Power iteration with two-sided bounds for two bosons and an impurity on a triangle

The bonds ⟨ij⟩ are 1–2, 1–3, 2–3. Two bosons hop with amplitude −t and an impurity with −t′. Two bosons on one site have energy U, and each boson on the impurity's site adds V. Enclose the lowest eigenvalue E₀ for
  (a) t = 1; t′ = 4; U = 4; V = −1
  (b) t = 1; t′ = 1; U = 6; V = −2
  (c) t = 1; t′ = 4; U = 3; V = 1
  (d) t = 1; t′ = 2; U = −4; V = 2

Bounds are rounded outwards (lower ones down, upper ones up). Percentages come from the rounded numbers as printed.

(a) Let ψ depend on the particles' sites, in the order named. No off-diagonal element is positive, so by Perron–Frobenius some ground state is nonnegative and has every symmetry. Up to the site permutations (1 2 3) and (1 2), and exchanging the bosons, the amplitudes (with their weights) are ψ₁ on [1,1,1] (3), ψ₂ on [1,1,2] (6), ψ₃ on [1,2,1] (12), ψ₄ on [1,2,3] (6). The weight w counts the configurations that share an amplitude. H is symmetric for the squared norm Σ wψ², and ⟨H⟩ = Σ wψ(Hψ)/Σ wψ². On the amplitudes, H acts as
  (Hψ)₁ = 2ψ₁ − 8ψ₂ − 4ψ₃
  (Hψ)₂ = −4ψ₁ − 2ψ₃ − 2ψ₄
  (Hψ)₃ = −ψ₁ − ψ₂ − 6ψ₃ − 5ψ₄
  (Hψ)₄ = −2ψ₂ − 10ψ₃

For any positive ψ, E₀ lies between the least and the greatest ratio Hψ/ψ (Collatz–Wielandt), taken entry by entry. A well-chosen constant minus H amplifies the ground state. Apply 1 − H repeatedly, removing common factors. Each row gives valid bounds, rounded outwards, with the first entry that sets each, and the best are kept:
ψ | Hψ | least ratio | greatest ratio
(1, 1, 1, 1) | (−10, −8, −13, −12) | −13.0000 (ψ₃) | −8.0000 (ψ₂)
(11, 9, 14, 13) | (−106, −98, −169, −158) | −12.1539 (ψ₄) | −9.6363 (ψ₁)
(117, 107, 183, 171) | (−1354, −1176, −2177, −2044) | −11.9533 (ψ₄) | −10.9906 (ψ₂)
The last ψ has ⟨H⟩ = (−475254 − 754992 − 4780692 − 2097144)/(41067 + 68694 + 401868 + 175446) ≤ −11.8008.

Hence −11.9533 ≤ E₀ ≤ −11.8008, a gap of 1.4% of the trial energy's depth below the best unsymmetrized configuration (at −1). Numerically (uncertified) E₀ ≈ −11.8095, so the lower bound has 94% of the slack.

(b) Now
  (Hψ)₁ = 2ψ₁ − 2ψ₂ − 4ψ₃
  (Hψ)₂ = −ψ₁ + 5ψ₂ − 2ψ₃ − 2ψ₄
  (Hψ)₃ = −ψ₁ − ψ₂ − 4ψ₃ − 2ψ₄
  (Hψ)₄ = −2ψ₂ − 4ψ₃

Apply 5 − H repeatedly:
ψ | Hψ | least ratio | greatest ratio
(1, 1, 1, 1) | (−4, 0, −8, −6) | −8.0000 (ψ₃) | 0.0000 (ψ₂)
(9, 5, 13, 11) | (−44, −32, −88, −62) | −6.7693 (ψ₃) | −4.8888 (ψ₁)
(89, 57, 153, 117) | (−548, −344, −992, −726) | −6.4837 (ψ₃) | −6.0350 (ψ₂)
The last ψ has ⟨H⟩ = (−146316 − 117648 − 1821312 − 509652)/(23763 + 19494 + 280908 + 82134) ≤ −6.3867.

Hence −6.4837 ≤ E₀ ≤ −6.3867, a gap of 2.2% of the trial energy's depth below the best unsymmetrized configuration (at −2). Numerically E₀ ≈ −6.3894, so the lower bound has 97% of the slack.

(c) Now
  (Hψ)₁ = 5ψ₁ − 8ψ₂ − 4ψ₃
  (Hψ)₂ = −4ψ₁ − ψ₂ − 2ψ₃ − 2ψ₄
  (Hψ)₃ = −ψ₁ − ψ₂ − 4ψ₃ − 5ψ₄
  (Hψ)₄ = −2ψ₂ − 10ψ₃

Apply 3 − H repeatedly:
ψ | Hψ | least ratio | greatest ratio
(1, 1, 1, 1) | (−7, −9, −11, −12) | −12.0000 (ψ₄) | −7.0000 (ψ₁)
(10, 12, 14, 15) | (−102, −110, −153, −164) | −10.9334 (ψ₄) | −9.1666 (ψ₂)
(132, 146, 195, 209) | (−1288, −1482, −2103, −2242) | −10.7847 (ψ₃) | −9.7575 (ψ₁)
The last ψ has ⟨H⟩ = −9540768/898554 ≤ −10.6179.

Hence −10.7847 ≤ E₀ ≤ −10.6179, a gap of 1.6% of the trial energy's depth below the best unsymmetrized configuration (at 0). Numerically E₀ ≈ −10.6295, so the lower bound has 93% of the slack.

(d) Now
  (Hψ)₁ = −4ψ₂ − 4ψ₃
  (Hψ)₂ = −2ψ₁ − 6ψ₂ − 2ψ₃ − 2ψ₄
  (Hψ)₃ = −ψ₁ − ψ₂ − ψ₃ − 3ψ₄
  (Hψ)₄ = −2ψ₂ − 6ψ₃

Apply −H repeatedly:
ψ | Hψ | least ratio | greatest ratio
(1, 1, 1, 1) | (−8, −12, −6, −8) | −12.0000 (ψ₂) | −6.0000 (ψ₃)
(4, 6, 3, 4) | (−36, −58, −25, −30) | −9.6667 (ψ₂) | −7.5000 (ψ₄)
(36, 58, 25, 30) | (−332, −530, −209, −266) | −9.2223 (ψ₁) | −8.3600 (ψ₃)
(332, 530, 209, 266) | (−2956, −4794, −1869, −2314) | −9.0453 (ψ₂) | −8.6992 (ψ₄)
The last ψ has ⟨H⟩ = −26569692/2964780 ≤ −8.9617.

Hence −9.0453 ≤ E₀ ≤ −8.9617, a gap of 1.7% of the trial energy's depth below the best unsymmetrized configuration (at −4). Numerically E₀ ≈ −8.9636, so the lower bound has 98% of the slack.